Quantum Max Cut on a triangle-free graph with 9 vertices and 11 edges

On 9 qubits, hᵢⱼ = (1 − SWAPᵢⱼ)/2 projects on a singlet. Bound the top eigenvalue λ of Σ hᵢⱼ over the 11 edges 1–2, 1–5, 2–3, 3–4, 3–6, 4–5, 4–9, 5–6, 6–7, 7–8, 8–9.

Bounds are rounded outwards (lower ones down, upper ones up). Percentages come from the printed bounds, and the share of λ that the matching achieves is rounded down.

Any state's score bounds λ from below. A maximum cut, {1,3,5,7,9} | {2,4,6,8}, misses 1–5, and scores 10/2 as a product state. Singlets on the matching 1–5, 3–6, 4–9, 7–8 leave 1/4 on the other edges, and score 4 + 7/4 = 5.75.

From above, a star of d edges has Σh ≤ (d+1)/2, so the positive parts of 2⟨h⟩ − 1 form a fractional matching. Its dual, yᵢ + yⱼ ≥ 1 with y = 1/2 on every vertex, gives λ ≤ (11 + 4.5)/2 = 7.75.

Squares of Hermitian operators are nonnegative, and expand by h² = h and {hᵢⱼ, hᵢₖ} = (hᵢⱼ + hᵢₖ − hⱼₖ)/2. Images are under the 4 symmetries generated by (4 6)(7 9) and (1 2)(3 5).
  (3 − 2(h₁₂ + h₁₅))² = 9 − 6(h₁₂ + h₁₅) − 2h₂₅, weight 1, 2 images
  (2 − (h₃₄ + h₄₅ + h₄₉))² = 4 − 2(h₃₄ + h₄₅ + h₄₉) − 0.5(h₃₅ + h₃₉ + h₅₉), weight 3, 2 images
  (2 − (h₁₅ + h₄₅ + h₅₆))² = 4 − 2(h₁₅ + h₄₅ + h₅₆) − 0.5(h₁₄ + h₁₆ + h₄₆), weight 3, 2 images
  (3 − 2(h₇₈ + h₈₉))² = 9 − 6(h₇₈ + h₈₉) − 2h₇₉, weight 1
  (3 − 2(h₄₉ + h₈₉))² = 9 − 6(h₄₉ + h₈₉) − 2h₄₈, weight 1, 2 images
The weighted sum is ≥ 0, with constant 2×9 + 2×3×4 + 2×3×4 + 9 + 2×9 = 93. Dropping non-edges, each coefficient of −h should reach 12:
  1–2: 2×6 = 12
  1–5, 2–3: 6 + 3×2 = 12
  3–4, 3–6, 4–5, 5–6: 2×3×2 = 12
  4–9, 6–7: 3×2 + 6 = 12
  7–8, 8–9: 2×6 = 12
So λ ≤ 93/12 = 7.75.

Diagonalization certifies 6.94144 ≤ λ ≤ 6.94145. Measured from the lower end, the stars are 12% off and these squares 12%. At level k of a hierarchy, a semidefinite program finds the best sum of squares of degree-k polynomials in Paulis or swaps:
  Pauli level 1 (16 moments): λ ≤ 10.1138, 46% off
  swap level 1 (134 moments): λ ≤ 7.1367, 2.8% off
  Pauli level 2 (134 moments): λ ≤ 7.0085, 0.97% off
  swap level 1 plus products of two edges (280 moments, 0.1 s): λ ≤ 6.94145, <0.001% off

Uncertified ⟨h⟩ at swap level 1 (in brackets, the top eigenstate), for one edge of each symmetry class: 0.69 (0.97) on 1–2, 0.61 (0.34) on 1–5, 0.60 (0.66) on 3–4, 0.69 (0.60) on 4–9, 0.72 (0.72) on 7–8. The relaxation puts 12.179 on the 36 pairs within {1…9}, where a total spin ≥ 1/2 allows (9 − 1)(9 + 3)/8 = 12. That constraint alone gives 7.1093, closing 14% of the gap.

Total spin 9/2 scores 0. For each lower total spin S, the top eigenvalue, and its bound from swap level 1 with ⟨hS²⟩ = S(S+1)⟨h⟩ imposed:
  S = 7/2, irrep [8,1], dimension 9 − 1 = 8: x/2 ≈ 2.651, where x² − 7x + 9 = 0; bound 2.652
  S = 5/2, irrep [7,2], dimension 36 − 9 = 27: 4.579; bound 4.764
  S = 3/2, irrep [6,3], dimension 84 − 36 = 48: 6.013; bound 6.276
  S = 1/2, irrep [5,4], dimension 126 − 84 = 42: 6.941; bound 7.084
Only S = 1/2 has a bound reaching λ.

By the printed squares alone, the matching achieves 5.75/7.75 ≥ 74.1% of λ. With an integral matching the star formula would read (11 + 4)/2 = 7.5, which the squares miss but diagonalization confirms.